Four bosons in a harmonic trap with a barrier, in one dimension

Four bosons (ħ = m = 1) move in the continuum on the whole line, in the potential v(x) = 0.125x² + 3 exp(−(x − 0.25)²/0.25). They have the Gaussian repulsion w(r) = 2 exp(−r²). E is the lowest level, and E′ the second level.

Bounds, including those on orbital energies and Onsager's cost, are rounded outwards (lower ones down, upper ones up). Gaps come from the printed numbers.

Cutting the line at ±8 with Neumann conditions can only lower E, and v ≥ 8.000 outside. With one, two, three or four particles out there, their repulsion dropped and the rest bounded as below, the energy is at least 3.207 + 8.000 = 11.207, 1.609 + 2 × 8.000 = 17.609, 0.687 + 3 × 8.000 = 24.687 or 4 × 8.000 = 32.000. So a lower bound for |x| < 8 holds on the whole line, up to 11.207.

Inside the cuts, orbitals 1 to 5 have energies of at least 0.687, 0.906, 1.615, 1.938, 2.538. Dropping w gives E ≥ 4 × 0.687 = 2.748.

Onsager: w is positive definite, so the four particles with countercharges 0.8, 0.9, 0.8 and 0.7 at −2.5, −1, 1.25 and 2.75 have energy ≥ 0, self-terms included. In place of their repulsion, v gains 0.8w(|x + 2.5|) + 0.9w(|x + 1|) + 0.8w(|x − 1.25|) + 0.7w(|x − 2.75|), at a cost of ½(4 + 0.8² + 0.9² + 0.8² + 0.7²)w(0) + 1.28w(1.5) + 0.72w(2.25) + 1.27w(3.75) + 0.56w(5.25) ≤ 6.859. The new levels inside the cuts give E ≥ 4 × 2.405 − 6.859 = 2.761, no real gain.

A preliminary trial state gives E ≤ 5.14. Bazley's inequality w ≥ P[P(w + c)⁻¹P]⁻¹P − c holds for any projection P and shift c > 0. If P keeps the orbital products with energy under the cutoff 5.14 + 6c, all others stay at or above 5.14, and a finite matrix gives the bound. Projected singly, the pairs in the orbitals (1,1,1,1), even or odd under exchange, would trade means for harmonic means:
pair | number | ⟨w⟩ | 1/⟨1/(w + 0.2)⟩ − 0.2
(1,1) even | 6 | 1.066 | 0.479
First order is about 2.748 + 6 × 1.066 ≈ 9.144. The cutoff 6.34 keeps 50 states and gives 4.889. The best trial state's main configurations in the first eight orbitals have these uncertified weights.
orbitals | energy | in that matrix's lowest state | in the best trial state
(1,1,2,2) | 2 × 0.687 + 2 × 0.906 = 3.186 | 0.3487 | 0.3227
(1,1,1,2) | 3 × 0.687 + 0.906 = 2.967 | 0.2648 | 0.2417
(1,2,2,2) | 0.687 + 3 × 0.906 = 3.405 | 0.0827 | 0.0745
(1,1,2,3) | 2 × 0.687 + 0.906 + 1.615 = 3.895 | 0.0692 | 0.0654
(1,1,2,5) | 2 × 0.687 + 0.906 + 2.538 = 4.818 | 0.0385 | 0.0408
(1,2,2,3) | 0.687 + 2 × 0.906 + 1.615 = 4.114 | 0.0320 | 0.0405
(1,1,4,4) | 2 × 0.687 + 2 × 1.938 = 5.250 | 0.0238 | 0.0317
all others | – | 0.1403 | 0.1827

Rayleigh–Ritz with walls at ±8 gives upper bounds, and gaps are relative to w's effect, 2.36.
c | cutoff | Neumann states | lower | upper | gap | time
0.2 | 6.34 | 50 | 4.88 | 5.18 | 13% | 50 ms
0.5 | 8.14 | 142 | 5.068 | 5.122 | 2.3% | 70 ms
1 | 11.14 | 506 | 5.1043 | 5.1080 | 0.16% | 0.21 s
1.5 | 14.14 | 1291 | 5.10672 | 5.10727 | 0.023% | 1.3 s
At the fixed cutoff 11.14, c = 0.05 gives 5.0814, c = 0.5 gives 5.1018, c = 1 gives 5.1043 and c = 1.1 gives only the omitted states' 11.14 − 6 × 1.1 = 4.54. Altogether 5.10672 ≤ E ≤ 5.10727.

The same method encloses the other states.
state | bound without w (inside the cuts) | main orbitals and weight | lower | upper | minus E
second level | 2.967 | (1,1,2,2), 21% | 5.55067 | 5.55153 | [0.44340, 0.44481]
third level | 3.186 | (1,2,2,3), 25% | 5.9122 | 5.9174 | [0.80493, 0.81068]

Other repulsions give:
w | E | E′ − E
0.2 exp(−r²) | [3.23430, 3.23511] | [0.18503, 0.18679]
0.5 exp(−r²) | [3.6672, 3.6697] | [0.2038, 0.2092]
exp(−r²) | [4.2361, 4.2404] | [0.2922, 0.3015]
3 exp(−r²) | [5.6881, 5.6921] | [0.5609, 0.5809]